Hydrogen in a spherical cavity: hypervirial bounds

In atomic units, H = −½∇² − 1/r acts in the 3D continuum region r < 1, with ψ = 0 at r = 1. Use moments of the density to locate E, the second level with ℓ = 1, and its force on the wall at r = R = 1, meaning −∂E/∂R at fixed potential. Levels are counted within that sector.

Bounds, including intermediate ones, are rounded outwards (lower ones down, upper ones up). Gaps come from the printed numbers.

With r = x and e = 2E, u = r × (radial function) obeys −u″ + Qu = eu, where Q = 2/x² − 2/x. Let ∫u² dx = 1 and w = u′(1)². For g(0) = 0, the commutator with g∂ + ∂g gives ⟨Dg⟩ = g(1)w, where Dg = ½g‴ + 2(e − Q)g′ − Q′g. So
  g = x: w = 2e + 2⟨1/x⟩
  g = x²: w = 4e⟨x⟩ − 4⟨1/x⟩ + 6
  g = x³: w = 6e⟨x²⟩ − 5 + 10⟨x⟩
  g = x⁴: w = 8e⟨x³⟩ + 14⟨x²⟩
  g = x⁵: w = 10e⟨x⁴⟩ + 14⟨x²⟩ + 18⟨x³⟩
  g = x⁶: w = 12e⟨x⁵⟩ + 40⟨x³⟩ + 22⟨x⁴⟩
  g = x⁷: w = 14e⟨x⁶⟩ + 81⟨x⁴⟩ + 26⟨x⁵⟩
  g = x⁸: w = 16e⟨x⁷⟩ + 140⟨x⁵⟩ + 30⟨x⁶⟩
If Dg > 0 inside and g(1) ≤ 0, the two sides have opposite signs, so no level has that e. Dg is linear in e, so checking two energies excludes all between. The windows below are placed knowing the levels, from local-energy bounds.

g = −9x⁴ + 41x⁵ − 68x⁶ + 49x⁷ − 13x⁸ has g(1) = 0 and
  x·Dg = e(−72x⁴ + 410x⁵ − 816x⁶ + 686x⁷ − 208x⁸) + 448x³ − 1982x⁴ + 2473x⁵ − 546x⁶ − 390x⁷.
At e = 26 that is 448x³ − 3854x⁴ + 13133x⁵ − 21762x⁶ + 17446x⁷ − 5408x⁸, which stays above 0.59x³ on 0 < x < 1, coming closest near x = 0.74.
At e = 34 that is 448x³ − 4430x⁴ + 16413x⁵ − 28290x⁶ + 22934x⁷ − 7072x⁸, which stays above 0.25x³ on 0 < x < 1, coming closest near x = 0.80.
This excludes 26 ≤ e ≤ 34.

g = x − 13x² + 131x³ − 692x⁴ + 1769x⁵ − 2283x⁶ + 1442x⁷ − 355x⁸ has g(1) = 0 and
  x·Dg = e(2x − 52x² + 786x³ − 5536x⁴ + 17690x⁵ − 27396x⁶ + 20188x⁷ − 5680x⁸) + 54 − 733x + 1310x² + 15078x³ − 59478x⁴ + 66576x⁵ − 12208x⁶ − 10650x⁷.
At e = 38 that is 54 − 657x − 666x² + 44946x³ − 269846x⁴ + 738796x⁵ − 1053256x⁶ + 756494x⁷ − 215840x⁸, which stays above 0.81 on 0 < x < 1, coming closest near x = 0.16.
At e = 40 that is 54 − 653x − 770x² + 46518x³ − 280918x⁴ + 774176x⁵ − 1108048x⁶ + 796870x⁷ − 227200x⁸, which stays above 0.56 on 0 < x < 1, coming closest near x = 0.37.
This excludes 38 ≤ e ≤ 40.

Local-energy bounds show that the second level is the only one between e = 40 and 84, with the next Δ ≈ 58.6 higher. For each degree of g, linear programs extend chains of excluded windows inwards from those two values until the steps become small, each aimed part of the way to the known level and checked exactly. On what is left, any g with g(1) = 1 puts w between the extremes of Dg.
degree | new windows | e ≥ | e ≤ | gap/Δ | w ≥ | w ≤ | seconds
4 | 0 | 40 | 84 | 0.75 | – | – | 0.03
6 | 0 | 40 | 84 | 0.75 | – | – | 0.05
8 | 1 | 41 | 84 | 0.73 | – | – | 0.07
10 | 5 | 51 | 84 | 0.56 | – | – | 0.2
12 | 18 | 54.2 | 56.0 | 0.031 | 113.2 | 116.7 | 0.6
14 | 11 | 54.87 | 55.06 | 0.0032 | 114.52 | 114.87 | 0.7
16 | 11 | 54.942 | 54.954 | 2.0e-4 | 114.648 | 114.672 | 0.7
The best of these give 27.4710 ≤ E ≤ 27.4770, and the force w/(2R³) = w/2 lies between 57.324 and 57.336.

The eigenfunction has e ≈ 54.9, ⟨1/x⟩ ≈ 2.382, ⟨x⟩ ≈ 0.5377 and ⟨x²⟩ ≈ 0.3466 (uncertified), so the first relation reads w ≈ 109.8 + 4.8 ≈ 115.